Eight particles with a Yukawa potential: the lowest level of each permutation symmetry

Eight particles of equal mass move in the three-dimensional continuum at zero total momentum, with H = Σpᵢ²/2m + Σv(rᵢⱼ) over 28 pairs and v(r) = −exp(−0.05r)/r. Units are ħ = m = 1. Functions of their positions are sorted by Young diagrams, from the symmetric [8] to the antisymmetric [1,1,1,1,1,1,1,1]. Bound the bottom E of the spectrum for each diagram with at most four rows. Which orderings follow?

Bounds are rounded outwards (lower ones down, upper ones up). Gaps come from the printed numbers.

Pairs. At zero total momentum H is the sum over pairs of ap² + v with a = 2/8 (Hall–Post), so an even pair is above that operator's lowest even level, and an odd pair above its lowest odd one (0 if there is none). These are at least −0.9510 and −0.2030. On average, even pairs outnumber odd ones by the diagram's content, Σ(column − row).
Stars. H is also half the sum, over each choice of a central particle, of the others moving independently around it in ap² + v with a = 1/7 (Lévy-Leblond). They must fill its levels as if each column of the diagram were one kind of fermion. Let Fₙ be the sum of the lowest n states; labels such as 1p count the levels within a partial wave. A column of length n then contributes [(8 − n)Fₙ + nFₙ₋₁]/2. The lowest states are at or above −1.7006 (1s), −0.3896 (2s) and −0.3893 (1p ×3).
diagram | content | even, odd pairs | pairs: E ≥
[8] | 28 | 28, 0 | −26.63
[7,1] | 20 | 24, 4 | −23.64
[6,2] | 14 | 21, 7 | −21.40
[6,1,1] | 12 | 20, 8 | −20.65
[5,3] | 10 | 19, 9 | −19.90
[5,2,1] | 7 | 17.5, 10.5 | −18.78
[5,1,1,1] | 4 | 16, 12 | −17.66
[4,4] | 8 | 18, 10 | −19.15
[4,3,1] | 4 | 16, 12 | −17.66
[4,2,2] | 2 | 15, 13 | −16.91
[4,2,1,1] | 0 | 14, 14 | −16.16
[3,3,2] | 0 | 14, 14 | −16.16
[3,3,1,1] | −2 | 13, 15 | −15.41
[3,2,2,1] | −4 | 12, 16 | −14.66
[2,2,2,2] | −8 | 10, 18 | −13.17
Stars beat pairs for none of these; for [2,2,2,2] they give 4 F₄ + 4 F₃ ≥ −21.40.

Upper bounds come from one determinant for each column, a product that has exactly that symmetry because the columns fill nested sets of oscillator orbitals, the lowest being exp(−r²/2s), filled in the order x, y, z, xx, xy, xz, yy, …. With Q quanta, their internal kinetic energy is (Q + 10.5)/2s, and their potential energy is a sum of Talmi integrals Iₖ, the means of v in the densities r²ᵏ exp(−r²/2s). As v is concave in r², any tangent α + λr² lies above it, and that solvable problem bounds E from the same side (envelope theory). The gap to the best lower bound is relative to the size of the lower bound.
diagram | Q | ⟨V⟩ | s | E ≤ | envelope: E ≤ | gap
[8] | 0 | 28I₀ | 0.221 | −22.39 | −11.08 | 16%
[7,1] | 1 | 24I₀ + 4I₁ | 0.293 | −18.31 | −9.02 | 23%
[6,2] | 2 | (83/4)I₀ + (13/2)I₁ + (3/4)I₂ | 0.379 | −15.17 | −7.43 | 29%
[6,1,1] | 2 | 20I₀ + 8I₁ | 0.383 | −14.97 | −7.43 | 28%
[5,3] | 3 | (73/4)I₀ + (15/2)I₁ + (9/4)I₂ | 0.48 | −12.73 | −6.19 | 36%
[5,2,1] | 3 | 17I₀ + 10I₁ + I₂ | 0.49 | −12.45 | −6.19 | 34%
[5,1,1,1] | 3 | 16I₀ + 12I₁ | 0.499 | −12.22 | −6.19 | 31%
[4,4] | 4 | (33/2)I₀ + 7I₁ + (9/2)I₂ | 0.597 | −10.84 | −5.19 | 43%
[4,3,1] | 4 | (59/4)I₀ + (21/2)I₁ + (11/4)I₂ | 0.615 | −10.48 | −5.19 | 41%
[4,2,2] | 4 | 14I₀ + 12I₁ + 2I₂ | 0.623 | −10.33 | −5.19 | 39%
[4,2,1,1] | 4 | (53/4)I₀ + (27/2)I₁ + (5/4)I₂ | 0.632 | −10.17 | −5.19 | 37%
[3,3,2] | 5 | 12I₀ + 12I₁ + 4I₂ | 0.775 | −8.71 | −4.39 | 46%
[3,3,1,1] | 5 | (45/4)I₀ + (27/2)I₁ + (13/4)I₂ | 0.785 | −8.58 | −4.39 | 44%
[3,2,2,1] | 5 | (21/2)I₀ + 15I₁ + (5/2)I₂ | 0.796 | −8.44 | −4.39 | 42%
[2,2,2,2] | 6 | (31/4)I₀ + (33/2)I₁ + (15/4)I₂ | 1 | −6.97 | −3.73 | 47%

What follows. The bounds order 25 of the 105 pairs of diagrams, through chains of these steps: [8] is below [6,2], [6,1,1], [5,3], [5,2,1], [5,1,1,1], [4,4], [4,3,1], [4,2,2], [4,2,1,1], [3,3,2] and [3,3,1,1]; [7,1] is below [5,1,1,1], [4,3,1], [4,2,2], [4,2,1,1], [3,3,2], [3,3,1,1], [3,2,2,1] and [2,2,2,2]; [6,2] and [6,1,1] are below [3,2,2,1] and [2,2,2,2].